Raising a lower bound with T1 and T2 operators, a few at a time: the π electrons of triplet oxyallyl

Triplet oxyallyl (C₃H₄O, SMILES O=C([CH2])[CH2], with its heavy atoms numbered from the left). Bond lengths in Å: O–C2 1.25. We keep 4 electrons in 4 atom-centred combinations of ROHF/cc-pVDZ orbitals of the triplet, and freeze the other 26. They are 1 = p(O), 2 = p(C2), 3 = p(C3), 4 = p(C4).

Let a_p and b_p remove an up and a down electron from orbital p, and E_pq = a_p†a_q + b_p†b_q. Then H = Σ h_pq E_pq + ½ Σ (pq|rs) (E_pq E_rs − δ_qr E_ps) is defined by these rounded integrals, with h_pq = h_qp and (pq|rs) = (qp|rs) = (rs|pq). Any others are set to zero. That can drop small repulsion integrals. With that and the rounding, this H is only a model of the active space. Energies are in millihartree.
h11 = −1476, h22 = −1361, h33 = −1082, h44 = −1082, h12 = −153, h13 = 14, h14 = 14, h23 = −116, h24 = −116, h34 = 8
(11|11) = 792, (11|22) = 372, (11|33) = 216, (11|44) = 216, (22|22) = 658, (22|33) = 317, (22|44) = 317, (33|33) = 569, (33|44) = 200, (44|44) = 569
(12|12) = 6, (23|23) = 5, (24|24) = 5
(11|12) = −8, (11|13) = 5, (11|14) = 5, (11|23) = −8, (11|24) = −8, (22|12) = −9, (22|23) = −11, (22|24) = −11, (33|12) = −5, (33|13) = 5, (33|23) = −2, (33|24) = −4, (33|34) = 3, (44|12) = −5, (44|14) = 5, (44|23) = −4, (44|24) = −2, (44|34) = 3

E₀ is the lowest energy of this finite-basis H for 4 electrons with total spin 1. ⟨H⟩ is linear in the moments γ_pq = ⟨E_pq⟩ and Γ(pq|rs) = ⟨E_pq E_rs⟩ − δ_qr γ_ps, the spin-free one- and two-electron reduced density matrices (RDMs). As H is real, we can take the state to be real, with γ_pq = γ_qp and Γ(pq|rs) = Γ(rs|pq) = Γ(qp|sr). Minimizing ⟨H⟩ over all values of the moments that meet a chosen set of necessary conditions is a semidefinite program, and gives a lower bound (the variational 2-RDM method, or bootstrap).

Our operators are the excitations E_pq, the triplet excitations M_pq = √6 b_p†a_q, the singlet pairs S_pq = b_q a_p + b_p a_q, the triplet pairs T_pq = √6 a_q a_p, the hole pairs S† and T†, and c_p = √2 a_p and c†. The square roots only clear fractions. Averaging a state over all directions of its spin leaves γ and Γ unchanged, so we always do so, for trial states too. Then γ and Γ determine the averages of our operators' products, through ⟨a_p†a_q⟩ = γ_pq/2, ⟨a_p†b_r†b_s a_q⟩ = [2Γ(pq|rs) + Γ(ps|rq)]/6 and ⟨a_p†a_r†a_s a_q⟩ = [Γ(pq|rs) − Γ(ps|rq)]/6, and the same with a and b exchanged.

The N-representability conditions that we impose are:
- Sum rules, two for the number of electrons and one for the total spin: Σ γ_pp = 4, Σ_r Γ(pq|rr) = 3γ_pq and Σ Γ(pq|qp) = −4.
- The square O†O has ⟨O†O⟩ ≥ 0 for every real combination O of the operators in a chosen basis, so that their moment matrix ⟨A†B⟩ is positive semidefinite. It has a block for each type of operator, and the constant 1 counts as type E. Complete blocks give the P (S, T), Q (S†, T†) and G (E, M) conditions.

For a cubic operator O, the three-body terms cancel in the anticommutator {O†, O} = O†O + OO†, which we take as its square. So ⟨{O†, O}⟩ ≥ 0 is one more condition on the same moments (Erdahl). Cubic operators in the basis get blocks of their own, with entries ⟨{A†, B}⟩. The blocks Ec and Ma hold the products E_pq c_r (spin 1/2) and M_pq a_r (spin 3/2), and if complete they give the T2 condition. Sc and Ta hold S_pq c_r (spin 1/2) and T_pq a_r (spin 3/2), and give T1. Not all are independent, as S_pq c_r + S_qr c_p + S_rp c_q = 0.

This H is small enough to diagonalize, so we do that first. To make a trial state, we take the main kets of the exact lowest state, and optimize and round their amplitudes. This trial state, which we don't normalize, gives an upper bound. In its kets, pq creates the singlet pair a_p†b_q† + a_q†b_p†, pp creates a_p†b_p†, and a lone p creates a_p†.
ψ = 100|11 3 4⟩ + 74|12 3 4⟩ + 50|22 1 3⟩ − 50|22 1 4⟩ + 43|22 3 4⟩ − 39|11 2 3⟩ + 39|11 2 4⟩ − 38|33 1 4⟩ + 38|44 1 3⟩ − 32|23 1 4⟩ + 32|24 1 3⟩ − 16|33 1 2⟩ + 16|44 1 2⟩ − 11|33 2 4⟩ + 11|44 2 3⟩
Its energy is U ≈ −3707.706, and its correlation energy, counted from the determinant of its most occupied natural orbitals, is 39. The orbitals hold 1.22, 0.88, 0.95 and 0.95 electrons. By the gap we mean U minus the lower bound, and by a gain or loss a rise or fall of the lower bound. We also use E₀ to judge our progress and decide when to stop.

We start with every linear and quadratic operator in the basis. The bound is then −3709.996.

At each step we look for single operators or small groups that would rule out the current minimizer, and shortlist them, mainly by cheap estimates that use ψ. We try each candidate by solving again, and keep the one that raises the bound most per operator. Those that we show or work through are picked afterwards: the winner, and a sample that favours large gains and violations. Choices are made before rounding, and ties or very near ties are broken arbitrarily. Gains, losses and computed bounds follow from the rounded gaps, so a very small gain or loss shows as zero. Moments, matrix entries, weights and other diagnostics are each rounded from unrounded values, so they can disagree in the last digits, or show as zero when small. Numbers are computed in floating point unless they are called proved. Proved bounds are rounded outwards, and the windows between them come from the printed numbers, as do percentages. By the minimizer we mean the optimal moments, taken near their analytic centre if they aren't unique.

The dual solution is a certificate: it writes ⟨H⟩ as the bound plus nonnegative terms, such as weighted squares. A term's slack is its value in ψ, so the slacks add up to the gap and show where the bound, or ψ, falls short. In a tight certificate, an operator's square can therefore have a large weight only if the operator nearly annihilates ψ. A certificate's split into squares isn't unique, so squares that we quote in different places can come from different splits. If a square averages to −v at the minimizer, forcing it up to zero should raise the bound by about kv²/2, where k is its stiffness. A new operator often gains more than that, since it allows other squares too. One extra solve gives the stiffness of every square: 1/k = gᵀ(∇²Φ)⁻¹g, where g is the gradient of that average with respect to the independent moments, and Φ = −μ Σ log det is the interior-point solver's barrier, summed over the blocks and scalar inequalities, at the central path's point with μ = gap/200.

Step 1. The gap is 2.290. We try 7 candidates, and show 4.
Terms with most slack, taking at most one from each block: the square of M12 − 0.91 M21 + 0.8 M22 − 0.53 M11 + … with weight 30 has 1.1; the square of S12 − 0.95 S22 − 0.8 S11 + 0.57 S13 + … with weight 15 has 0.5; the square of E44 + 0.5 E11 + 0.5 E22 − 2 + … with weight 125 has 0.22.
add | lowest eigenvector of the enlarged matrix | eigenvalue −v | eigenvector's square in ψ | k | kv²/2 | gain
S11c2, S22c1, S22c3, S22c4 | 0.7 S22c1 + 0.5 S11c2 + 0.3 S22c3 + 0.3 S22c4 | −0.013 | 0.0003 | 3800 | 0.32 | 0.207
S11c3, S23c1, S23c4, S33c2 | 0.9 S33c2 − 0.3 S23c1 − 0.2 S23c4 − 0.2 S11c3 | −0.025 | 0.0020 | 1900 | 0.59 | 0.547
S24c1, S24c3, S44c1, S44c2 | 0.9 S44c2 + 0.3 S44c1 − 0.3 S24c1 − 0.2 S24c3 | −0.023 | 0.0020 | 2000 | 0.53 | 0.571
S33c4, S44c3 | 0.7 S33c4 + 0.7 S44c3 | −0.0012 | 0 | 4700 | 0.003 | 0.006
We keep S24c1, S24c3, S44c1 and S44c2. The new certificate has S24c3 in the square of S44c2 + 0.29 S44c1 − 0.28 S24c1 − 0.2 S24c3, with weight 39.

Step 2. The gap is 1.719. We try 22 candidates, and show 7.
The minimizer has Γ(44|44) = 0.068 (0.073 in ψ) and Γ(23|42) = 0.198 (0.189 in ψ; coefficient 0 in ⟨H⟩). For A = S44c2, B = S24c1, C = S11c4 and D = S24c3,
⟨{A†, A}⟩ = 8 − 4γ22 − 8γ44 + 4Γ(22|44) + 4Γ(44|44) = 0.1778
⟨{A†, B}⟩ = 2γ14 + 2Γ(12|24) − 2Γ(14|44) = 0.350, ⟨{B†, B}⟩ = 4 − 2γ11 − 2γ22 − 2γ44 + Γ(11|22) + Γ(11|44) + 2Γ(22|44) + 2Γ(24|42) = 1.258
⟨{A†, C}⟩ = −4Γ(12|14) = 0.062, ⟨{B†, C}⟩ = 2γ12 − 2Γ(11|12) − 2Γ(12|44) − 2Γ(14|42) = −0.455, ⟨{C†, C}⟩ = 8 − 8γ11 − 4γ44 + 4Γ(11|11) + 4Γ(11|44) = 1.06
⟨{A†, D}⟩ = 2γ34 + 2Γ(23|42) − 2Γ(34|44) = 0.235, ⟨{B†, D}⟩ = −2γ13 + Γ(13|22) + Γ(13|44) = −0.132, ⟨{C†, D}⟩ = −2Γ(12|13) = 0.03, ⟨{D†, D}⟩ = 4 − 2γ22 − 2γ33 − 2γ44 + Γ(22|33) + 2Γ(22|44) + 2Γ(24|42) + Γ(33|44) = 1.43
So O = A − 0.4B − 0.2C − 0.2D has ⟨{O†, O}⟩ = −0.012, against 0.0027 in ψ.
Adding S11c4 would give the enlarged matrix the lowest eigenvalue −0.017, whose eigenvector's square has stiffness 1000, which suggests a gain of 0.14. It gains 0.109.
Gains from other candidates: S11c2 → 0.054; S12c4 → 0.120; S14c2 → 0.120; S14c2, S14c3 and S23c1 → 0.164; S22c1 → 0.099; S22c4 → 0.053.
We keep S12c4, which takes three electrons from p(O), p(C2) and p(C4). To see why S24c1 and S12c4 go together, note that S24c1|12 3 4⟩ = −0.5 S12c4|12 3 4⟩ and S24c1|24 1 3⟩ = −S12c4|12 3 4⟩. In ψ, |12 3 4⟩ and |24 1 3⟩ have amplitudes 74 and 32, so they cancel in S24c1 + 0.93 S12c4. Its square averages to 0.068 in ψ, against 1.2 for S24c1 alone. The new certificate has S12c4 in the square of S44c2 − 0.5 S24c1 + 0.3 S44c1 − 0.19 S12c4 + …, with weight 33.

Step 3. The gap is 1.599. We try 24 candidates, and show 7.
Slack in each block or other part of the certificate, leaving out any that rounds to zero: E 0.44, M 0.72, S 0.25, S† 0.14, Sc 0.05.
The minimizer has Γ(11|11) = 0.516 (0.521 in ψ) and Γ(44|44) = 0.0713 (0.0727 in ψ). For A = S44c1, B = S11c4, C = S44c2 and D = S12c4,
⟨{A†, A}⟩ = 8 − 4γ11 − 8γ44 + 4Γ(11|44) + 4Γ(44|44) = 0.3547
⟨{A†, B}⟩ = 4γ14 − 4Γ(11|14) − 4Γ(14|44) = −0.5362, ⟨{B†, B}⟩ = 8 − 8γ11 − 4γ44 + 4Γ(11|11) + 4Γ(11|44) = 1.062
⟨{A†, C}⟩ = −4γ12 + 4Γ(12|44) = −0.1187, ⟨{B†, C}⟩ = −4Γ(12|14) = 0.054, ⟨{C†, C}⟩ = 8 − 4γ22 − 8γ44 + 4Γ(22|44) + 4Γ(44|44) = 0.177
⟨{A†, D}⟩ = 2γ24 − 2Γ(11|24) − 2Γ(12|41) − 2Γ(24|44) = 0.094, ⟨{B†, D}⟩ = −4γ12 + 4Γ(11|12) + 2Γ(12|44) = 0.554, ⟨{C†, D}⟩ = 2γ14 − 2Γ(12|24) − 2Γ(14|22) − 2Γ(14|44) = −0.464, ⟨{D†, D}⟩ = 4 − 2γ11 − 2γ22 − 2γ44 + 2Γ(11|22) + Γ(11|44) + 2Γ(12|21) + Γ(22|44) = 1.942
So O = A + 0.7B − 0.5C − 0.38D has ⟨{O†, O}⟩ = −0.013, against 0.0038 in ψ.
Adding S11c4 would give eigenvalue −0.0089 and stiffness 1400, so we expect 0.055. It gains 0.086.
Other candidates:
add | eigenvector | −v | in ψ | k | kv²/2 | gain
S11c2, S13c2, S13c4, S23c1, S33c2 | 0.6 S13c2 + 0.5 S33c2 − 0.4 S11c2 − 0.4 S23c1 + … | −0.033 | 0.0017 | 860 | 0.47 | 0.922
S11c2, S13c2, S14c3, S23c1, S33c2 | 0.5 S13c2 − 0.5 S11c2 + 0.4 S33c2 − 0.4 S23c1 + … | −0.035 | 0.0016 | 860 | 0.53 | 0.885
S11c2, S13c2, S23c1, S33c2 | 0.5 S33c2 − 0.5 S11c2 + 0.5 S13c2 − 0.4 S23c1 + … | −0.031 | 0.0038 | 880 | 0.42 | 0.552
S11c2, S23c1, S33c2 | 0.6 S33c2 − 0.6 S11c2 − 0.4 S23c1 − 0.2 S44c1 + … | −0.023 | 0.0013 | 1600 | 0.42 | 0.526
S11c3 | 0.8 S44c2 − 0.5 S24c1 + 0.3 S44c1 − 0.03 S11c3 + … | −0.00077 | 0.00062 | 170000 | 0.050 | 0.034
S22c1 | 0.9 S44c2 − 0.4 S24c1 + 0.2 S44c1 + 0.07 S22c1 + … | −0.0016 | 0.00085 | 43000 | 0.055 | 0.058
We keep S11c2, S13c2, S13c4, S23c1 and S33c2. Note that S33c2|33 2 4⟩ = −2 S23c1|12 3 4⟩. These kets have amplitudes −11 and 74 in ψ, so they cancel in S33c2 − 0.3 S23c1. Its square averages to 0.080 in ψ, against 0.17 for S33c2 alone. The new certificate has S23c1 in the square of S33c2 − 0.85 S11c2 − 0.62 S23c1 + 0.37 S12c4 + …, with weight 21.

Step 4. The gap is 0.677. We try 12 candidates, and show 7.
Slack by part: E 0.15, S 0.21, S† 0.14, Sc 0.18.
Terms with most slack: the square of S12 − 0.93 S22 − 0.6 S11 + 0.46 S23 + … with weight 43 has 0.17; the square of S24c1 + 0.73 S13c2 + 0.65 S12c4 + 0.27 S24c3 + … with weight 27 has 0.13; the square of S44† − 0.73 S23† − 0.7 S14† − 0.68 S12† + … with weight 22 has 0.12.
The minimizer has Γ(33|44) = 0.886 (0.892 in ψ) and Γ(12|24) = 0.252 (0.249 in ψ; coefficient 0 in ⟨H⟩). For A = S34c2, B = S11c2, C = S23c1 and D = S24c1,
⟨{A†, A}⟩ = 4 − 2γ22 − 2γ33 − 2γ44 + Γ(22|33) + Γ(22|44) + 2Γ(33|44) + 2Γ(34|43) = 0.0690
⟨{A†, B}⟩ = 4Γ(13|14) = −0.0666, ⟨{B†, B}⟩ = 8 − 8γ11 − 4γ22 + 4Γ(11|11) + 4Γ(11|22) = 0.2713
⟨{A†, C}⟩ = γ14 + Γ(12|24) − Γ(13|34) − Γ(14|33) = 0.1911, ⟨{B†, C}⟩ = 2γ13 − 2Γ(11|13) − 2Γ(12|23) − 2Γ(13|22) = −0.3766, ⟨{C†, C}⟩ = 4 − 2γ11 − 2γ22 − 2γ33 + Γ(11|22) + Γ(11|33) + 2Γ(22|33) + 2Γ(23|32) = 1.229
⟨{A†, D}⟩ = γ13 + Γ(12|23) − Γ(13|44) − Γ(14|43) = 0.1878, ⟨{B†, D}⟩ = 2γ14 − 2Γ(11|14) − 2Γ(12|24) − 2Γ(14|22) = −0.3809, ⟨{C†, D}⟩ = −2γ34 + Γ(11|34) + 2Γ(22|34) + 2Γ(23|42) = 0.1639, ⟨{D†, D}⟩ = 4 − 2γ11 − 2γ22 − 2γ44 + Γ(11|22) + Γ(11|44) + 2Γ(22|44) + 2Γ(24|42) = 1.239
So O = A − 0.5B − 0.28C − 0.28D has ⟨{O†, O}⟩ = −0.0017, against 0.00035 in ψ.
Adding S34c2 would give eigenvalue −0.0053 and stiffness 2700, so we expect 0.038. It gains 0.042.
Other candidates:
add | eigenvector | −v | in ψ | k | kv²/2 | gain
S11c4 | 0.5 S44c1 − 0.5 S44c2 + 0.4 S11c4 + 0.4 S13c2 + … | −0.013 | 0.0005 | 2300 | 0.19 | 0.232
S22c3 | 0.7 S11c2 − 0.5 S44c2 + 0.3 S33c2 − 0.2 S22c3 + … | −0.0035 | 0.0014 | 5600 | 0.034 | 0.093
S22c4 | 0.6 S44c2 − 0.4 S22c4 + 0.4 S13c4 − 0.3 S44c1 + … | −0.0075 | 0.0023 | 4100 | 0.12 | 0.165
S33c1 | 0.7 S33c2 + 0.5 S11c2 + 0.4 S33c1 − 0.2 S44c2 + … | −0.015 | 0.0015 | 2500 | 0.28 | 0.336
S33c4 | 0.6 S33c2 − 0.4 S11c2 − 0.3 S13c2 − 0.2 S33c4 + … | −0.0014 | 0.00088 | 7200 | 0.007 | 0.020
S44c3 | 0.6 S33c2 − 0.4 S11c2 + 0.3 S44c3 − 0.3 S23c1 + … | −0.0031 | 0.0014 | 5200 | 0.025 | 0.049
We keep S33c1, which takes three electrons from p(O) and p(C3).

Step 5. The gap is 0.341. We try 11 candidates, and show 9.
Terms with most slack: the square of S24c1 + 0.77 S13c2 + 0.75 S12c4 − 0.24 S13c4 + … with weight 26 has 0.13; the square of S22 − 0.72 S12 − 0.48 S24 − 0.41 S23 + … with weight 50 has 0.05; the square of S11† − 0.69 S22† − 0.64 S34† + 0.62 S44† + … with weight 28 has 0.034.
The minimizer has γ13 = 0.0167 (0.0184 in ψ; coefficient 28 in ⟨H⟩, counting every term with this moment). For A = S33c1, B = S33c2, C = S11c3 and D = S24c3,
⟨{A†, A}⟩ = 8 − 4γ11 − 8γ33 + 4Γ(11|33) + 4Γ(33|33) = 0.3551
⟨{A†, B}⟩ = −4γ12 + 4Γ(12|33) = −0.12443, ⟨{B†, B}⟩ = 8 − 4γ22 − 8γ33 + 4Γ(22|33) + 4Γ(33|33) = 0.1781
⟨{A†, C}⟩ = 4γ13 − 4Γ(11|13) − 4Γ(13|33) = −0.5365, ⟨{B†, C}⟩ = −4Γ(12|13) = 0.0406, ⟨{C†, C}⟩ = 8 − 8γ11 − 4γ33 + 4Γ(11|11) + 4Γ(11|33) = 1.0811
⟨{A†, D}⟩ = −2Γ(12|34) − 2Γ(14|32) = 0.0263, ⟨{B†, D}⟩ = 2γ34 − 2Γ(22|34) − 2Γ(23|42) − 2Γ(33|34) = −0.2901, ⟨{C†, D}⟩ = 4Γ(12|14) = −0.0435, ⟨{D†, D}⟩ = 4 − 2γ22 − 2γ33 − 2γ44 + Γ(22|33) + 2Γ(22|44) + 2Γ(24|42) + Γ(33|44) = 1.420
So O = A + 0.9B + 0.47C + 0.17D has ⟨{O†, O}⟩ = −0.0015, against 0.00089 in ψ.
Adding S11c3 would give eigenvalue −0.0033 and stiffness 1400, so we expect 0.008. It gains 0.022.
Other candidates:
add | eigenvector | −v | in ψ | k | kv²/2 | gain
S11c4 | 0.6 S13c2 + 0.4 S44c1 + 0.4 S11c4 − 0.3 S23c1 + … | −0.0065 | 0.00045 | 1900 | 0.040 | 0.065
S14c3 | 0.5 S14c3 + 0.4 S13c2 + 0.4 S13c4 + 0.4 S33c2 + … | −0.0036 | 0.00079 | 4000 | 0.026 | 0.038
S22c1 | 0.5 S13c2 − 0.5 S11c2 − 0.5 S22c1 + 0.3 S33c1 + … | −0.0061 | 0.00058 | 1500 | 0.028 | 0.046
S22c3 | 0.5 S33c1 + 0.4 S33c2 + 0.4 S13c2 + 0.3 S22c3 + … | −0.0048 | 0.00071 | 1300 | 0.015 | 0.027
S23c4 | 0.5 S23c4 − 0.5 S13c2 + 0.3 S24c3 + 0.3 S23c1 + … | −0.0061 | 0.0011 | 3900 | 0.073 | 0.076
S34c1 | 0.6 S34c1 − 0.4 S33c2 − 0.4 S13c2 − 0.3 S33c1 + … | −0.0043 | 0.00064 | 2600 | 0.024 | 0.038
S34c2 | 0.7 S34c2 + 0.5 S13c2 − 0.3 S23c1 + 0.2 S33c2 + … | −0.0070 | 0.0010 | 3000 | 0.074 | 0.076
S44c3 | 0.7 S33c2 + 0.3 S24c1 + 0.3 S13c4 + 0.3 S44c3 + … | −0.0028 | 0.00081 | 3800 | 0.015 | 0.036
We keep S23c4, which takes three electrons from p(C2), p(C3) and p(C4).

Step 6. The gap is 0.265. We try 9 candidates, and show 8.
The minimizer has Γ(11|12) = 0.5038 (0.5010 in ψ; coefficient −16 in ⟨H⟩). For A = S11c2, B = S22c1, C = S23c1 and D = S12c4,
⟨{A†, A}⟩ = 8 − 8γ11 − 4γ22 + 4Γ(11|11) + 4Γ(11|22) = 0.26587
⟨{A†, B}⟩ = 4γ12 − 4Γ(11|12) − 4Γ(12|22) = −0.24747, ⟨{B†, B}⟩ = 8 − 4γ11 − 8γ22 + 4Γ(11|22) + 4Γ(22|22) = 0.6255
⟨{A†, C}⟩ = 2γ13 − 2Γ(11|13) − 2Γ(12|23) − 2Γ(13|22) = −0.37574, ⟨{B†, C}⟩ = −4γ23 + 2Γ(11|23) + 4Γ(22|23) = 0.0912, ⟨{C†, C}⟩ = 4 − 2γ11 − 2γ22 − 2γ33 + Γ(11|22) + Γ(11|33) + 2Γ(22|33) + 2Γ(23|32) = 1.2254
⟨{A†, D}⟩ = 2γ14 − 2Γ(11|14) + 2Γ(12|24) = 0.4270, ⟨{B†, D}⟩ = 2γ24 + 2Γ(12|41) − 2Γ(22|24) = −0.1045, ⟨{C†, D}⟩ = γ34 + Γ(13|41) − Γ(22|34) − Γ(23|42) = −0.0609, ⟨{D†, D}⟩ = 4 − 2γ11 − 2γ22 − 2γ44 + 2Γ(11|22) + Γ(11|44) + 2Γ(12|21) + Γ(22|44) = 1.913
So O = A + 0.32B + 0.27C − 0.2D has ⟨{O†, O}⟩ = −0.00059, against 0.0017 in ψ.
Adding S22c1 would give eigenvalue −0.0048 and stiffness 2400, so we expect 0.028. It gains 0.040.
Gains from other candidates: S11c3 → 0.034; S11c4 → 0.032; S14c3 → 0.014; S22c3 → 0.013; S22c4 → 0.008; S33c4 → 0.024; S44c3 → 0.021.
We keep S22c1, which takes three electrons from p(O) and p(C2).

Step 7. The gap is 0.225. We try 8 candidates, and show 7.
Slack by part: E 0.011, S 0.016, S† 0.042, Sc 0.156.
Terms with most slack: the square of S24c1 + 0.77 S12c4 + 0.72 S13c2 − 0.24 S13c4 + … with weight 26 has 0.13.
add | eigenvector | −v | in ψ | k | kv²/2 | gain
S11c3 | 0.5 S24c1 − 0.4 S11c3 − 0.4 S33c1 + 0.3 S13c2 + … | −0.0032 | 0.00021 | 1800 | 0.009 | 0.037
S11c4 | 0.6 S13c2 + 0.4 S11c4 + 0.4 S44c1 − 0.3 S23c1 + … | −0.0049 | 0.00028 | 1400 | 0.017 | 0.038
S14c3 | 0.5 S13c2 + 0.5 S14c3 + 0.4 S13c4 + 0.3 S24c1 + … | −0.00023 | 0.0011 | 31000 | 0.001 | 0.002
S22c3 | 0.5 S24c1 − 0.5 S44c2 + 0.4 S33c1 + 0.2 S22c3 + … | −0.0018 | 0.00035 | 1200 | 0.002 | 0.014
S22c4 | 0.6 S13c2 + 0.4 S33c2 − 0.3 S44c1 − 0.3 S22c4 + … | −0.0025 | 0.00072 | 820 | 0.003 | 0.014
S34c1 | 0.7 S34c1 − 0.5 S13c2 − 0.3 S24c1 + 0.2 S23c1 + … | −0.00028 | 0.00093 | 19000 | 0.001 | 0.002
S44c3 | 0.6 S33c2 − 0.6 S44c2 + 0.3 S13c4 + 0.3 S44c3 + … | −0.0026 | 0.00090 | 2300 | 0.008 | 0.020
We keep S11c4, which takes three electrons from p(O) and p(C4). Note that S44c1|44 1 3⟩ = −S11c4|11 3 4⟩. These kets have amplitudes 38 and 100 in ψ, so they cancel in S44c1 + 0.38 S11c4. Its square averages to 0.10 in ψ, against 0.36 for S44c1 alone. The new certificate has S11c4 in the square of S44c2 − 0.64 S33c2 + 0.54 S13c2 + 0.39 S44c1 + 0.27 S11c4 − 0.25 S11c2 + …, with weight 23, and its cross terms with S11c4 supply −12 of the coefficient −16 of Γ(11|24) in ⟨H⟩.

Step 8. The gap is 0.187. We try 7 candidates, and show 6.
add | eigenvector | −v | in ψ | k | kv²/2 | gain
S11c3 | 0.5 S11c2 + 0.5 S24c1 − 0.5 S11c3 − 0.4 S33c1 + … | −0.0041 | 0.00003 | 4200 | 0.035 | 0.068
S14c3 | 0.5 S14c3 + 0.5 S13c4 − 0.4 S44c2 + 0.3 S33c2 + … | −0.00044 | 0.00029 | 27000 | 0.003 | 0.008
S22c3 | 0.7 S33c2 + 0.5 S44c2 − 0.3 S13c4 − 0.2 S22c3 + … | −0.0011 | 0.00092 | 15000 | 0.009 | 0.025
S22c4 | 0.7 S13c2 − 0.4 S11c2 − 0.3 S22c4 − 0.3 S23c1 + … | −0.0022 | 0.00077 | 2400 | 0.006 | 0.021
S33c4 | 0.7 S44c2 − 0.4 S13c2 + 0.3 S33c4 + 0.3 S11c2 + … | −0.0022 | 0.00087 | 2600 | 0.006 | 0.023
S34c1 | 0.7 S34c1 + 0.5 S44c2 − 0.3 S33c2 − 0.3 S33c1 + … | −0.00060 | 0.00024 | 15000 | 0.003 | 0.008
We keep S11c3, which takes three electrons from p(O) and p(C3). Note that S33c1|33 1 4⟩ = S11c3|11 3 4⟩. These kets have amplitudes −38 and 100 in ψ, so they cancel in S33c1 + 0.38 S11c3. Its square averages to 0.10 in ψ, against 0.36 for S33c1 alone. The new certificate has S11c3 in the square of S11c2 − 0.81 S33c2 + 0.78 S24c1 − 0.73 S33c1 − 0.35 S11c3 + …, with weight 20.

With 15 operators added, the bound is −3707.825 and the gap is 0.119. We stop here, because little is left to gain in this way.

To judge what completing one block would gain, we can add up kv²/2 over the negative eigenvectors that it would have at the last minimizer:
block | lowest eigenvalue | Σ kv²/2 | gain
Ec | −0.0032 | 0.046 | 0.087
Ma | 0.016 | 0 | 0.000
Sc | −0.0055 | 0.009 | 0.020
Ta | 0.018 | 0 | 0.000
Completing every cubic block would leave a gap of 0.024.

The sum-of-squares certificate for the conditions that we chose, rounded to rational numbers and verified in exact arithmetic, proves E₀ ≥ −3707.825. These are some of its main squares:
weight | operator | slack
45 | S22† + 0.74 S12† + 0.57 S23† + 0.55 S24† + … | 0.0002
53 | S11c2 + 0.32 S24c1 + 0.3 S23c1 + 0.17 S23c4 + … | 0.002
36 | S24c1 + 0.69 S12c4 + 0.52 S13c2 − 0.3 S23c1 + … | 0.087
28 | S44c1 − 0.54 S22c1 + 0.48 S13c2 + 0.47 S44c2 + … | 0.009
25 | S33c1 + 0.83 S33c2 − 0.82 S44c2 − 0.39 S23c4 + … | 0.016
1.4 | S23c4 + 0.9 S24c3 − 0.7 S33c2 − 0.69 S22c1 + … | 0.0001
The operator S12† + 0.8 S22† puts an electron into the bonding combination of p(O) and p(C2), φ1 + 0.8φ2 (where φ_p is orbital p), which already holds 1.77 electrons. So its square averages to only 0.21 in ψ, against 1.0 for S12† alone.

With the trial state, we have proved −3707.825 ≤ E₀ ≤ −3707.706, a window of 0.119, or 0.31% of ψ's correlation energy. Our earlier diagonalization gave E₀ ≈ −3707.714, so the lower bound is off by 0.111 and the upper by 0.008.